Delsarte–Yudin bounds for 35 particles on a circle with the double-Gaussian potential exp(−0.6r²) − 0.5 exp(−1.8r²)

N = 35 classical particles lie on the unit circle in ℝ², and r is the chord between two. The energy E sums exp(−0.6r²) − 0.5 exp(−1.8r²) over all 595 pairs, and E₀ is its minimum. Particles may coincide.

Bounds, including those on the energy's second difference in N, are rounded outwards (lower ones down, upper ones up). Gaps and the slack on the trial come from the printed bounds.

Write exp(−0.6r²) − 0.5 exp(−1.8r²) as f(t), with t = x·y = 1 − r²/2. For a pair at the angle θ put P_k(t) = cos kθ. By the addition theorem, each structure factor S_k = 1 + (2/35) Σ_pairs P_k(t) is a sum of squares. For h = Σ c_k P_k,
E = 612.5 c₀ − 17.5 h(1) + Σ_pairs (f − h) + 17.5 Σ_(k≥1) c_k S_k,
so E₀ ≥ 612.5 c₀ − 17.5 h(1) if h ≤ f and c₁, c₂, … ≥ 0. Numerically f = 0.310 + 0.245 P₁ + 0.00581 P₂ − 0.0327 P₃ − 0.0187 P₄ − 0.00683 P₅ − 0.00198 P₆ + … The negative P₃ term rules out h = f.

Linear programs find h, and interval arithmetic proves h ≤ f. The dual optimum (uncertified) gives a particle w partners at each contact point t, and its first negative S_k shows the least degree worth trying next.
degree | t (w) with w ≥ 0.01 | f(t) | lower bound | next S_k ≤ −0.002 (k ≤ 35) | seconds
1 | −0.337 (26.2), 1 (7.8) | 0.197, 0.5 | 158.66 | S₂ = −11 | 0.07
2 | −0.5 (23.3), 1 (10.7) | 0.163, 0.5 | 159.9082 | – | 0.05

The best of 300 descents puts the particles on 3 sites, to within r = 0.02: 2 sites holding 12 and 1 site holding 11. Pairs of sites lie at t = −0.532 (×1), −0.484 (×2). Its S_k start 0.010, 0.090, 35, 0.010, 0.24, 35. Its verified energy gives 159.9082 ≤ E₀ ≤ 159.9834. Random positions average 184.51, so the correlation energy (the amount that the upper bound saves) is 24.53. Relative to the correlation energy, the gap is 5.4% at degree 1 and 0.31% at 2.

A short certificate is exactly
h = 0.275359 + 0.21317 P₁ + 0.01147 P₂,
with h ≤ f proved on 11 subintervals. It has h(1) = 0.499999 against f(1) = 0.5, so E₀ ≥ 159.9074. Its slack on the trial is 0.0760. From unrounded values, the S_k supply 75.3% of that, including S₁ (51.5%) and S₂ (23.8%). The table shares out the rest, assigning the trial's pairs to the nearest local minimum of f − h.
t | P₁, P₂ | f | h | pairs | share of slack
−0.5 | −0.5, −0.5 | 0.163041 | 0.163039 | 408 | 24.5%
1 | 1, 1 | 0.500000 | 0.499999 | 187 | 0.2%

The same h gives E₀ ≥ 0.1376795N² − 0.2499995N for every N.
N | lower | trial's sites × occupancy | upper
33 | 141.682992 | 3×11 | 141.683737
34 | 150.6575 | 1×12 + 2×11 | 150.7360
35 | 159.9074 | 2×12 + 1×11 | 159.9834
36 | 169.432650 | 3×12 | 169.433539
37 | 179.2332 | 1×13 + 2×12 | 179.3118
With the best bounds for 35, this puts E₀(36) − 2E₀(35) + E₀(34) between 0.12 and 0.36.

Must particles come close? If all pairs have r ≥ r₀, h ≤ f is only needed there, and degree 35 gives E ≥ 159.9494 for r₀ = 0.02 and E ≥ 160.164 for r₀ = 0.05. The last exceeds the upper bound, so every ground state has a pair with r < 0.05.